Glauber dynamics of the hard-core gas on the dice lattice

Every site of the dice lattice (each hub site has 6 neighbours; each rim site has 3 neighbours) has a particle (●) or none (○). A configuration's weight has a factor 0 per bond with both ends occupied and 1/3 per particle on rim sites. At rate 1 each site is redrawn given the rest. Bound the generator's least nonzero decay rate Δ, for all large periodic systems whose sides are multiples of 6 cells.

All bounds and ranges are rounded outwards (lower limits down, upper ones up). The percentage width comes from the printed bounds.

Dobrushin's bound. A one-site difference between two coupled copies heals at rate 1. It spreads to a neighbour no faster than its influence, the total variation by which it changes that neighbour's law. So Δ ≥ 1 − Σ influence. Throughout, outside neighbours are treated as independent, even if shared or adjacent, which only adds cases. A site's law, as one neighbour (the partner) changes, with one row for each value of its odds:
other neighbours | odds ●:○ without the partner | P(●) if the partner is ●, ○ | influence
hub site:
●●●●● | 0:1 | 0, 0 | 0
○○○○○ | 1:1 | 0, 1/2 | 1/2
rim site:
●● | 0:1 | 0, 0 | 0
○○ | 1:3 | 0, 1/4 | 1/4
Here 1 − max(6·1/4, 3·1/2) is −1/2, so it fails.

Pairs. Minus the generator is a sum H of projectors hₓ = 1 − (conditional average over site x), which commute unless adjacent, so H² ≥ H + Σ{h,h′} over bonds. Also {h,h′} ≥ −c(th + h′/t) for any t > 0, with c the two sites' maximal correlation given the rest. The largest distinct values:
their odds without each other | joint weights | c²
1:1, 1:3 | [[0,3], [1,3]] | 3²/(3·4·1·6) = 1/8
So c ≤ 0.3536. Then weighting hub and rim sites 7:5 multiplies each term by the neighbour's weight over the site's, and 1 − max((30/7)·0.3536, (21/5)·0.3536) is about −0.52, so it fails.

Clusters. A semidefinite program shares the products in H² among the bonds and the connected sets of k sites, so that each set's Σb{h,h′} + Σah is ≥ 0 for every boundary. Then Δ ≥ 1 − Σa, summed over the sets that contain a site.
k | shapes | boundary cases | Δ ≥ (each a constant) | Δ ≥ (each a depends on the neighbours) | unknowns in the latter | seconds
2 | 1 | 3 | fails (≈ −0.50) | fails (≈ −0.50) | 2 | 0.01
3 | 2 | 13 | fails (≈ −0.14) | fails (≈ −0.14) | 10 | 0.03
4 | 4 | 37 | 0.0341 | 0.0341 | 25 | 0.1
5 | 7 | 120 | 0.0881 | 0.0881 | 68 | 0.5
Without the positive products of non-neighbours, k = 5 gives none.

Upper bound. Δ ≤ ⟨H²⟩/⟨H⟩ for any test function. Take Σεₓuₓ, with u = 1, 0 on ●, ○ and ε alternating in sign. With dₓ = hₓuₓ, the ratio is 1 + 2Σ_bonds Re(ε*ε′)⟨dd′⟩/Σ_sites |ε|²⟨d²⟩. Each average lies between its extremes over all boundary conditions of a surrounding patch:
patch | ⟨d²⟩ hub | ⟨d²⟩ rim | ⟨dd′⟩ | Δ ≤
9 sites (0.03 s) | 0.075 to 0.241 | 0.029 to 0.188 | 0.0068 to 0.0536 | 0.868
14 sites (0.04 s) | 0.075 to 0.187 | 0.029 to 0.133 | 0.0068 to 0.0369 | 0.820
20 sites (0.7 s) | 0.075 to 0.187 | 0.043 to 0.109 | 0.0068 to 0.0216 | 0.799
Per cell, the last is 1 + (−12·0.0068)/(0.187 + 2·0.109). So 0.0881 ≤ Δ ≤ 0.799, a width of 89% of the upper bound.